A correlation in the Ising antiferromagnet on the hyperoctagon lattice

The infinite hyperoctagon lattice has sites A, B, C and D in each cell (x,y,z). The bonds are A–B, A–C(1,0,0), A–D(0,0,−1), B–C, B–D, C–D(0,1,0) and their translates, where a bare letter means cell 0. Each site has a spin + or −, and δᵢⱼ is 1 for equal spins and 0 otherwise. The Boltzmann weight has a factor (2/3)^δᵢⱼ for each bond. Up to a shift of the energy's zero, that is H = −ΣJσᵢσⱼ with βJ = −0.203. Bound ⟨δᵢⱼ⟩ on sites A and D(0,0,−1), averaged over the lattice's symmetries, in any periodic Gibbs state.

Bounds are rounded outwards (lower ones down, upper ones up), and the gaps between them come from the printed numbers.

Averaging over lattice symmetries and reversing all spins keeps a state Gibbs. In a Gibbs state any finite set of free sites has Boltzmann probabilities given its boundary (the Dobrushin–Lanford–Ruelle equations), but the boundary's distribution is unknown. So any quantity's average lies between its least and greatest conditional mean, and terms that average to zero by symmetry may be added to it first. The tables give these conditional means, with one boundary state for each distinct row of means, and in each ⟨X⟩ is the wanted average.

Let site 0 = A be free, with the boundary 1 = B, 2 = C(1,0,0), 3 = D(0,0,−1). Take X = (δ₀₁ + δ₀₂ + δ₀₃)/3.
boundary | odds +:− | X
+++ | 8:27 | 8/35
++− | 2:3 | 7/15
X is least at +++, so ⟨X⟩ ≥ 8/35. X is greatest at ++−, so ⟨X⟩ ≤ 7/15.

Let sites 0 = A and 1 = B be free, with the boundary 2 = C(1,0,0), 3 = D(0,0,−1), 4 = C, 5 = D. Take X = δ₀₁ and Y = (δ₀₂ + δ₀₃ + δ₁₄ + δ₁₅)/4. By symmetry ⟨X⟩ = ⟨Y⟩.
boundary | odds ++:+−:−+:−− | X | Y | X + (4/9)(X − Y) | X − (5/16)(X − Y)
++++ | 16:54:54:81 | 97/205 | 14/41 | 0.532 | 1417/3280
+++− | 8:12:27:18 | 2/5 | 21/52 | 0.398 | 0.401
++−− | 24:16:81:24 | 48/145 | 8/29 | 16/45 | 0.314
+−+− | 2:3:3:2 | 2/5 | 1/2 | 16/45 | 0.431
X + (4/9)(X − Y) is least at ++−− and +−+−, so ⟨X⟩ ≥ 16/45. X − (5/16)(X − Y) is greatest at ++++, so ⟨X⟩ ≤ 1417/3280.

Let sites 0 = A, 1 = B and 2 = C be free, with the boundary 3 = C(1,0,0), 4 = D(0,0,−1), 5 = D, 6 = A(−1,0,0), 7 = D(0,1,0). Take X = (δ₀₁ + δ₁₂)/2, Y = δ₁₅ and V = (δ₀₃ + δ₀₄ + δ₁₅ + δ₂₆ + δ₂₇)/5. By symmetry ⟨X⟩ = ⟨Y⟩ and ⟨X⟩ = ⟨V⟩.
boundary | X | Y | V | X + (X − Y) + (1/5)(X − V) | X + (4/9)(X − Y) − (1/8)(X − V)
+++++ | 218/515 | 49/103 | 0.350 | 0.386 | 0.391
++++− | 67/160 | 7/16 | 167/400 | 0.400 | 0.410
+++−− | 29/70 | 2/5 | 58/175 | 0.445 | 1477/3600
++−++ | 128/365 | 24/73 | 536/1825 | 48/125 | 0.353
++−+− | 21/55 | 4/11 | 107/275 | 0.399 | 0.391
+−++− | 2/5 | 2/5 | 12/25 | 48/125 | 0.410
X + (X − Y) + (1/5)(X − V) is least at ++−++ and +−++−, so ⟨X⟩ ≥ 48/125. X + (4/9)(X − Y) − (1/8)(X − V) is greatest at +++−−, so ⟨X⟩ ≤ 1477/3600.

Using every such identity gives a linear program for the boundary states' probabilities. Each row below adds one set of free sites, which replaces any that it contains. Gaps are relative to |⟨δᵢⱼ⟩ − 1/2|, the distance from random states, which is 0.100 at the last row's midpoint.
region added | unknowns | ⟨δᵢⱼ⟩ ≥ | ⟨δᵢⱼ⟩ ≤ | gap | time
each single site | 2 | 0.228 | 0.467 | 239% | <0.01 s
A, B | 5 | 0.355 | 0.432 | 77% | <0.01 s
A, B, C | 10 | 0.384 | 0.411 | 27% | 0.02 s
A, B, C, D | 10 | 0.384 | 0.408 | 24% | <0.01 s
A, B, A(1,0,0), B(1,0,0), C(1,0,0) | 46 | 0.391 | 0.408 | 17% | 0.05 s
C(0,−1,0), A, B, C, D, A(0,0,1) | 80 | 0.3965 | 0.4024 | 5.9% | 0.1 s
A, B, C, D, C(1,0,0), D(0,1,0), A(0,0,1) | 168 | 0.3977 | 0.4018 | 4.1% | 0.8 s
A, B, D, A(1,0,0), B(1,0,0), C(1,0,0), A(0,0,1), B(0,0,1) | 404 | 0.3983 | 0.4016 | 3.3% | 5 s
C(0,−1,−1), D(0,0,−1), A, B, C, D(0,1,0), A(0,1,1), B(0,1,1), C(0,1,1) | 932 | 0.3994 | 0.4006 | 1.2% | 39 s

In row 6, the range is [0.3888, 0.4113] from one region and its own symmetries alone, the same with identities between single sites and [0.3962, 0.4025] with those between pairs. With the weight (2/3)^(δᵢⱼ) changed to w^(δᵢⱼ), row 6 gives [0.1395, 0.2970] at w = 1/3, [0.3052, 0.3474] at w = 1/2, [0.4441, 0.4448] at w = 4/5 and [0.4666, 0.4668] at w = 7/8.